Moment hierarchy for the spin-1/2 Heisenberg model on a bond-depleted diamond lattice, J = (1, 1, 1, 1)

Spins 1/2 sit on an infinite diamond lattice with 1/4 of its bonds removed. Its 3D cell has eight sites (A1 to A4, B1 to B4), and B2(0,0,1) is B2 shifted by (0,0,1) cells. Each cell's twelve bonds form four symmetry classes:
class 1, J₁ = 1: A1–B2, A2–B1, A3–B3, A4–B4 (making dimers)
class 2, J₂ = 1: A1–A2, A3–A4 (making dimers)
class 3, J₃ = 1: B1–B2(0,0,1), B3–B4(0,0,−1) (making dimers)
class 4, J₄ = 1: A1–A3, A1–A3(1,0,0), A2–A4(0,1,0), A2–A4(1,1,0) (making chains)
H = Σ J Sᵢ·Sⱼ counts each bond once, with ħ = 1. Bound the ground-state energy per site, e.

Bounds and proved ranges are rounded outwards (lower ends down, upper ends up), and a tiny safety margin can shift even round values. Gaps and percentages come from the printed numbers.

Let c₁, c₂, c₃, c₄ be the means of ⟨S·S⟩ over each class. Then e = 0.5 c₁ + 0.25 c₂ + 0.25 c₃ + 0.5 c₄. Squares give a first bound. Their four-spin terms cancel by S×S = iS, and an unbonded pair is given its extreme S·S.
Let S be A1's spin, and L₁ the spin of B2, L₂ the spin of A2 and L₄ the sum over A3, A3(1,0,0). For U = −2.7 S − 0.5 L₁ − 0.4 L₂ − 0.4 L₄ + iS×(L₁ + 0.8 L₂ + 0.8 L₄) and V = 1.3 + S·(L₁ + 0.8 L₂ + 0.8 L₄),
  0 ≤ U†·U + V² = 7.1575 + 8.7 S·L₁ + 7.28 S·L₂ + 7.28 S·L₄ + L₁² + 1.6 L₁·L₂ + 1.6 L₁·L₄ + 0.64 L₂² + 1.28 L₂·L₄ + 0.64 L₄².
On average S·L₁ = c₁, S·L₂ = c₂, S·L₄ = 2c₄, L₁² = 0.75, L₁·L₂ ≤ 0.25, L₁·L₄ ≤ 0.5, L₂² = 0.75, L₂·L₄ ≤ 0.5 and L₄² ≤ 2, so 8.7 c₁ + 7.28 c₂ + 14.56 c₄ ≥ −11.5075.
Let S be B1's spin, and L₁ the spin of A2 and L₃ the spin of B2(0,0,1). For U = −1.8 S − 0.4 L₁ − 0.5 L₃ + iS×(0.8 L₁ + L₃) and V = 0.9 + S·(0.8 L₁ + L₃),
  0 ≤ U†·U + V² = 3.24 + 4.48 S·L₁ + 5.2 S·L₃ + 0.64 L₁² + 1.6 L₁·L₃ + L₃².
On average S·L₁ = c₁, S·L₃ = c₃, L₁² = 0.75, L₁·L₃ ≤ 0.25 and L₃² = 0.75, so 4.48 c₁ + 5.2 c₃ ≥ −4.87.
Multiplying by 0.03434 and 0.04492 and adding gives e ≥ −0.61393 + R, with the remainder R = 0.0000004 c₁ + 0.000005 c₂ + 0.01642 c₃ + 0.00001 c₄ (rounded away from zero). Since c₁ ≥ −3/4, c₂ ≥ −3/4, c₃ ≥ −3/4 and c₄ ≥ −3/4, R ≥ −0.01233. So e ≥ −0.6263.

Any state bounds e from above. These repeat a unit along the given cell vectors, perhaps with commuting or disjoint gates on top, so that interval arithmetic can evaluate them on the infinite lattice.
optimized unit | repeated by | e ≤
eight unentangled spins | (1,0,0) (0,1,0) (0,0,1) | −0.375 + 10⁻⁶
eight spins with 12 commuting gates exp(−iθSᶻSᶻ), one a bond, in local axes | (1,0,0) (0,1,0) (0,0,1) | −0.5178
one 16-site cluster | (1,1,0) (1,0,−1) (1,−1,0) | −0.4959
one 16-site cluster joined by four 4-site gates | (2,0,0) (1,0,−1) (0,1,0) | −0.5290

The matrix ⟨P†Q⟩ over any list of operators is positive semidefinite in every state. A ground state averaged over symmetries keeps its energy, so entries can be equated under translations and 8 point operations, and many vanish or coincide by spin symmetries and time reversal. Optimizing over the remaining entries, or moments, is a semidefinite program, whose dual certificate is verified in interval arithmetic. Lists are centred on A1 and B1, with 1 included, and reach is the sum of an operator's sites' distances from the centre, in bonds. For example, with A1, B2, A2 as sites 0 to 2, the matrix's real part, summed over components, includes
P \ Q | S₀ | S₁ | S₂ | iS₀×S₁ | iS₀×S₂
S₀ | 3/4 | c₁ | c₂ | −c₁ | −c₂
S₁ | c₁ | 3/4 | ⟨S₁·S₂⟩ | c₁ | 0
S₂ | c₂ | ⟨S₁·S₂⟩ | 3/4 | 0 | c₂
iS₀×S₁ | −c₁ | c₁ | 0 | 3/8 − (1/2)c₁ | (1/2)⟨S₁·S₂⟩
iS₀×S₂ | −c₂ | 0 | c₂ | (1/2)⟨S₁·S₂⟩ | 3/8 − (1/2)c₂

rung | operators added (how many at each centre) | moments | e ≥ | relative gap to −0.5290 | uncertified c₁, c₂, c₃, c₄ | seconds
1 | Sᵢ to reach 1 (5+3) | 9 | −1.1251 | 113% | −0.750, −0.750, −0.750, −0.750 | <0.1
2 | Sᵢ to reach 3 (34+19) | 116 | −1.1251 | 113% | −0.750, −0.750, −0.750, −0.750 | <0.1
3 | Sᵢ·Sⱼ on bonds to reach 5 (36+18) | 258 | −0.7847 | 48% | −0.544, −0.475, −0.604, −0.485 | <0.1
4 | Sᵢ×Sⱼ on bonds to reach 5 (36+18) | 542 | −0.5791 | 9.5% | −0.393, −0.333, −0.534, −0.331 | 0.1
5 | rank-2 SᵢSⱼ on bonds to reach 5 (36+18) | 542 | −0.5791 | 9.5% | −0.393, −0.333, −0.534, −0.331 | 0.2
6 | products of spins two steps apart to reach 2 (48+15) | 1094 | −0.5704 | 7.8% | −0.383, −0.327, −0.538, −0.325 | 0.6
7 | three-spin products to reach 3 (64+20) | 1390 | −0.5646 | 6.7% | −0.371, −0.325, −0.542, −0.325 | 1
8 | Sᵢ to reach 4 (67+46); Sᵢ·Sⱼ on bonds to reach 7 (72+48); Sᵢ×Sⱼ on bonds to reach 7 (72+48); rank-2 SᵢSⱼ on bonds to reach 7 (72+48); three-spin products to reach 5 (100+32) | 4297 | −0.5596 | 5.8% | −0.370, −0.321, −0.536, −0.320 | 19
Rank 2 is the symmetric traceless part of the tensor product, and pairs two steps apart get all three products. Three-spin products live on connected triples, as Sᵢ(Sⱼ·Sₖ) and Sᵢ·(Sⱼ×Sₖ). The levels of a two-arm star require c₁ + c₂ ≥ −1, but rungs 1, 2 and 3 have −1.500, −1.500 and −1.019. Rung 4 has −0.726.

Starting from rung 7's −0.5646, each group of operators is either dropped or extended by one shell, and the extensions' gains were used to choose rung 8:
operators | e ≥ if dropped | next reach (how many) | moments | e ≥ if extended
Sᵢ | −0.5716 | 4 (67+46) | 2037 | −0.5633
Sᵢ·Sⱼ on bonds | −0.5648 | 7 (72+48) | 1809 | −0.5641
Sᵢ×Sⱼ on bonds | −0.5720 | 7 (72+48) | 2224 | −0.5605
rank-2 SᵢSⱼ on bonds | −0.5646 | 7 (72+48) | 2643 | −0.5646
products of spins two steps apart | −0.5661 | 4 (150+60) | 2795 | −0.5620
three-spin products | −0.5704 | 5 (100+32) | 2359 | −0.5628
Dropping Sᵢ×Sⱼ on bonds costs most, 0.0074 or 21% of that rung's gap. Of the extensions that were run, that of Sᵢ×Sⱼ on bonds gains most, 0.0041 or 12% of that rung's gap. Adding Sᵢ·Sⱼ on bonds gained 0.3404 at first, but only 0.0002 of that is lost by dropping them now.

Rung 8 raises the −0.6263 worked out above to −0.5596, with a separate certificate that isn't printed. So −0.5596 ≤ e ≤ −0.5290, which is 0.1540 to 0.1846 below the unentangled state's −0.375. Quantum Monte Carlo on 1536 sites at temperature 1/40 gives an uncertified −0.5375 ± 0.0001, 72% of the way from the lower bound to the upper. Minimizing and maximizing a mean under rung 7 and e ≤ −0.5290 bounds it too.
symmetry-averaged mean | rung 8, uncertified | best trial state | proved range
c₁ | −0.370 | −0.341 | −0.579 to −0.137
c₂ | −0.321 | −0.272 | −0.554 to −0.060
c₃ | −0.536 | −0.529 | not run
c₄ | −0.320 | −0.316 | −0.431 to −0.153
S·S on A1–A4 (2 steps) | 0.174 | not run | −0.028 to 0.242
S·S on A1–B1 (2 steps) | 0.165 | not run | −0.048 to 0.246
S·S on A1–B4 (3 steps) | −0.142 | not run | −0.309 to 0.110
S·S on A1–A2(1,0,0) (3 steps) | −0.162 | not run | not run
S·S on A1–B3(0,1,0) (4 steps) | 0.138 | not run | not run

At other values of the spin S, rung 7 and a state with commuting gates, its repeating unit and angles chosen afresh for each row, give these bounds, beside the rung's uncertified means, all divided by S²:
S | e/S² ≥ | e/S² ≤ | relative gap | c₁ | c₂ | c₃ | c₄ | S·S on A1–A4
1 | −1.8510 | −1.7608 | 5.1% | −1.25 | −1.13 | −1.53 | −1.13 | 0.82
3/2 | −1.7241 | −1.6691 | 3.3% | −1.16 | −1.08 | −1.33 | −1.08 | 0.88
2 | −1.6642 | −1.6251 | 2.4% | −1.12 | −1.06 | −1.24 | −1.06 | 0.91
5/2 | −1.6295 | −1.5992 | 1.9% | −1.09 | −1.05 | −1.19 | −1.05 | 0.93
3 | −1.6069 | −1.5822 | 1.6% | −1.08 | −1.04 | −1.16 | −1.04 | 0.94